A lower bound from overlapping impurity models for a 12-site piece of the triangular lattice in the attractive Hubbard model

The sites, with one orbital each, lie on a triangular grid:

   1   2
 3       4   5   6
   7   8       9
    10  11
  12

The 15 nearest-neighbour bonds are 1–2, 4–5–6, 7–8, 10–11, 1–3, 2–4, 3–7, 4–8, 5–9, 6–9, 7–10, 8–10, 8–11 and 10–12. The Hamiltonian is H = −t Σ hᵢⱼ + U Σ nᵢ↑nᵢ↓, where hᵢⱼ = Σσ (c†ᵢσ cⱼσ + h.c.) hops along a bond. Here t = 1 and U = −2, so energies are in units of t.

We bound E₀, the lowest energy of this finite lattice model with 10 electrons, by writing H as small impurity models plus free electrons.

Bounds are rounded outwards (lower ones down, upper ones up). Gaps and their percentages come from the printed numbers.

The one-electron levels are −2.922, −2.196, −1.571, −1.037, −0.431, −0.054, 0.645, 1, 1.174, 1.317, 1.831 and 2.243, so 10 free electrons close a shell below a gap of 0.377. The best determinant found gives −20.859 and a Lanczos vector of spin 0 over 627,264 determinants gives E₀ ≤ −21.475. The difference, 0.616, serves as the correlation energy.

Let P be the spin-summed density matrix of free electrons at a temperature τ. For τ = 0.3, the best of seven tried for single sites, the chemical potential is −0.24 and the occupations, each rounded from its full value, are over 1.99 (×2), 1.98, 1.87, 1.30, 0.70, 0.10, 0.03, 0.02, 0.01 and under 0.01 (×2). In P, site i is tied to just one other orbital, its bath fᵢ ∝ Σ Pᵢⱼcⱼ over j ≠ i. Since −2n↑n↓ = −(n − 1)² − (n − 1), we take from H, for each site, the two-orbital piece −(nᵢ − 1)² − vΣσ(c†ᵢσfᵢσ + h.c.) + a(nᵢ − 1) + b(Σσ f†ᵢσfᵢσ − 1), with fᵢ normalized. What remains has no interaction, and the lowest energies of all the parts add up to a lower bound, although the fᵢ overlap. A piece's lowest energy is taken over all electron numbers. Below, fᵢ is row i of 100P, rounded and without its smallest entries, for the first of the equivalent sites; v, a and b are tuned; and the slack is the piece's mean in the symmetry-averaged trial state less its bound.

sites | fᵢ ∝ | v | a | b | energy ≥ | slack
1 | 62c₂ + 62c₃ − 15c₈ + 8c₇ − 6c₅ − 5c₁₀ − 5c₁₁ + 4c₁₂ + 3c₄ | 0.43 | 0.09 | 0.06 | −1.4962 | 0.067
2 | 62c₁ + 60c₄ − 20c₇ − 12c₆ − 12c₉ + 8c₅ − 8c₁₀ + 6c₃ + 6c₈ + 6c₁₂ | 0.38 | 0.07 | 0.06 | −1.4100 | 0.065
3 | 62c₁ + 62c₇ − 20c₄ − 18c₁₁ − 10c₁₂ + 6c₂ + 6c₆ + 6c₉ − 4c₅ − 3c₈ | 0.46 | 0 | 0.01 | −1.5473 | 0.052
4 | 60c₂ + 45c₈ + 42c₅ − 20c₃ − 12c₁₂ − 6c₁₀ − 5c₇ − 4c₆ − 4c₉ + 3c₁ | 0.43 | −0.01 | 0.02 | −1.4962 | 0.084
5 | 58c₆ + 58c₉ + 42c₄ + 8c₂ + 8c₈ − 6c₁ − 6c₁₁ − 5c₁₀ − 4c₃ | 0.67 | −0.15 | −0.3 | −1.9464 | 0.050
6, 9 | 68c₉ + 58c₅ − 12c₂ − 8c₈ + 6c₃ − 4c₄ + 4c₁₂ | 0.59 | 0.3 | 0.13 | −1.8066 | 0.024
7 | 62c₃ + 41c₈ + 36c₁₀ − 20c₂ + 8c₁ − 5c₄ + 3c₁₁ − 3c₁₂ | 0.42 | 0.28 | 0.2 | −1.4875 | 0.076
8 | 48c₁₁ + 45c₄ + 43c₁₀ + 41c₇ − 15c₁ − 10c₁₂ + 8c₅ − 8c₆ − 8c₉ + 6c₂ − 3c₃ | 0.48 | 0.29 | 0.23 | −1.5869 | 0.074
10 | 56c₁₂ + 46c₁₁ + 43c₈ + 36c₇ − 8c₂ − 6c₄ − 5c₁ − 5c₅ | 0.5 | 0.34 | 0.28 | −1.6223 | 0.065
11 | 48c₈ + 46c₁₀ − 18c₃ − 6c₅ − 5c₁ + 3c₇ + 3c₁₂ | 0.28 | 0.05 | 0 | −1.2588 | 0.100
12 | 56c₁₀ − 12c₄ − 10c₃ − 10c₈ + 6c₂ + 4c₁ + 4c₆ + 4c₉ − 3c₇ + 3c₁₁ | 0.24 | 0.09 | 0.09 | −1.1932 | 0.080

The 12 pieces add up to at least −18.658. H's one-body matrix less theirs has eigenvalues e = −2.275, −0.860, −0.562, −0.256, −0.255, −0.252, −0.251, −0.246, 0.110, 0.379, 0.702 and 1.207, and the remainder is Σ e(n − 1) over those orbitals, plus (U/2)(10 − 12) = 2. With 10 electrons Σ e(n − 1) is at least −5.857, so E₀ ≥ 2 − 5.857 − 18.658 = −22.515. The 12 pieces' slacks add up to 0.761, which is 73% of the 1.04 between this and the upper bound. The pieces take so much hopping that the gap at the Fermi level shrinks from 0.377 to almost nothing in the remainder.

With P unrounded, τ sets how far the baths reach. A piece can also be a bond with its baths (orthogonalized to it and each other), any one-body terms and tuned shares of U. Each bound is found and verified in about 0.3 s for sites and 1.8 s for bonds, and gaps are shares of the correlation energy.

τ | neighbours' share of Σ Pᵢⱼ², i ≠ j | E₀ ≥ from 12 sites | gap | E₀ ≥ from 15 bonds | gap
0.1 | 88% | −22.744 | 206% | −21.920 | 72%
0.2 | 91% | −22.556 | 175% | −21.906 | 70%
0.3 | 93% | −22.487 | 164% | −21.886 | 67%
0.5 | 96% | −22.489 | 165% | −21.855 | 62%
0.7 | 98% | −22.573 | 178% | −21.851 | 61%
1 | 99% | −22.697 | 198% | −21.865 | 63%
2 | 99.8% | −22.882 | 228% | −21.938 | 75%

Without baths, the bounds and gaps are −26.312 (785%) for sites, −24.567 (502%) for bonds, −23.157 (273%) for triples and −22.330 (139%) for connected sets of four. At best, −21.851 ≤ E₀ ≤ −21.475. At other U, the best of those temperatures give:

U | best determinant | E₀ ≤ | τ | E₀ ≥ from sites | gap | τ | E₀ ≥ from bonds | gap
−0.5 | −17.4129 | −17.4560 | 0.1 | −17.6016 | 338% | 0.1 | −17.5032 | 110%
−1 | −18.533 | −18.699 | 0.2 | −19.144 | 268% | 0.1 | −18.841 | 86%
−4 | −26.471 | −28.125 | 1 | −29.897 | 107% | 1 | −28.721 | 36%
−8 | −43.159 | −44.652 | 2 | −46.490 | 123% | 2 | −45.221 | 38%